A particle in a floor plan of nine rectangles

· · A · · ·
B C D E F G
· H I · · ·

The columns are 2, 1, 1, 2, 1 and 3 wide, and the rows, from the top, 1, 2 and 3 high. Bound the lowest eigenvalue λ of the continuum −∇² in the lettered region, with ψ = 0 on its walls. Is the five-point finite-difference eigenvalue a bound here?

Bounds are rounded outwards (lower ones down, upper ones up). Gaps and percentages come from the printed bounds.

Enlarging the region lowers λ, so the enclosing 10×6 box gives λ ≥ π²(1/100 + 1/36) ≥ 0.3728. Rounding it into a disc of the same area 27 also lowers it (Faber–Krahn), so λ ≥ 2.4048²π/27 ≥ 0.6728. Along a wall-to-wall chord of length ℓ, the kinetic energy is at least π²/ℓ² per unit probability. Summed over the axis-parallel chords through a point, 1/ℓ² is 1/100 + 1/36 = 17/450 in D; 1/100 + 1/25 = 1/20 in C; 1/100 + 1/4 = 13/50 in B, E, F and G; 1/36 + 1/4 = 5/18 in I; 1/25 + 1/4 = 29/100 in H; 1/36 + 1 = 37/36 in A. So λ ≥ 17π²/450 ≥ 0.3728.

The inscribed 10×2 rectangle BCDEFG gives λ ≤ 13π²/50 ≤ 2.567. A better trial state mixes the normalized ground states of two rectangles, each extended by zero: u₁ on BCDEFG (10×2, level 2.567) and u₂ on CDHI (2×5, level 2.863). Where they overlap, (∫uᵢuⱼ, ∫∇uᵢ·∇uⱼ) is (0.208, 0.103) for u₁u₂. These are rounded to the safe side, and ψ = 10u₁ + 7u₂ has ∫ψ² ≥ 178.12 and ∫|∇ψ|² ≤ 411.407, so λ ≤ 2.310.

Hersch's method gives each shared edge its own number p, and adds p∫ψ² over that edge to the energy on one side and −p∫ψ² on the other, which changes nothing in total. Each rectangle then separates into intervals with these Robin coefficients at their ends (∞ at walls), and λ is at least the lowest rectangle's level. The table gives each interval's two coefficients and its ground state, with rounded constants and coordinates measured within the rectangle, and adds up the exact levels, each rounded down.

rectangle | x ends: ground state | y ends: ground state | level ≥
A | (∞, ∞): sin(πx) | (−2.86, ∞): sinh(2.84(1−y)) | 9.869 − 8.069 = 1.800
B | (∞, −0.9): sinh(0.839x) | (∞, ∞): sin(πy/2) | −0.705 + 2.467 = 1.762
C | (0.9, −0.13): cos(0.718x − 0.90) | (0.87, ∞): sin(1.12(2−y)) | 0.515 + 1.246 = 1.761
D | (0.13, 0.84): cos(0.897x − 0.14) | (0.83, 2.86): sin(0.974(2−y) + 0.33) | 0.804 + 0.948 = 1.752
E | (−0.84, 0.84): exp(−0.84x) | (∞, ∞): sin(πy/2) | −0.706 + 2.467 = 1.761
F | (−0.84, 0.85): sinh(0.838(1−x) + 2.5) | (∞, ∞): sin(πy/2) | −0.702 + 2.467 = 1.765
G | (−0.85, ∞): sinh(0.839(3−x)) | (∞, ∞): sin(πy/2) | −0.704 + 2.467 = 1.763
H | (∞, 0.02): sin(1.58x) | (∞, −0.87): sinh(0.860y) | 2.507 − 0.740 = 1.767
I | (−0.02, ∞): sin(1.56(1−x)) | (∞, −0.83): sinh(0.818y) | 2.427 − 0.669 = 1.758

Hence λ ≥ 1.752, set by D. Subdividing tightens this. Each row below uses the optimal p on its grid for the lower bound, and Rayleigh–Ritz with piecewise biquadratic functions for the upper one. Graded parts grow as 1:3:5:… from both ends.

parts per side | numbers p | functions | lower | upper | gap/upper | time
1 | 9 | 19 | 1.759 | 1.997 | 12% | 8 ms
2 equal | 54 | 109 | 1.801 | 1.961 | 8.2% | 20 ms
4 equal | 252 | 505 | 1.861 | 1.943 | 4.2% | 40 ms
8 equal | 1080 | 2161 | 1.898 | 1.936 | 2.0% | 0.1 s
8 graded | 1080 | 2161 | 1.915 | 1.933 | 0.93% | 0.1 s
16 graded | 4464 | 8929 | 1.9266 | 1.9315 | 0.25% | 0.7 s

The certificate's 1.752 closes 86% of the gap between Faber–Krahn's 0.6728 and the upper bound 1.9315.

On a box, the five-point Laplacian always underestimates λ. On this region it gives, in floating point:

spacing | inner points | eigenvalue | verdict
1/2 | 77 | 1.9992 | too high
1/3 | 196 | 1.9839 | too high
1/4 | 369 | 1.9716 | too high
1/6 | 877 | 1.9575 | too high
1/8 | 1601 | 1.9501 | too high
1/12 | 3697 | 1.9429 | too high
1/16 | 6657 | 1.9394 | too high

So it is not a lower bound here.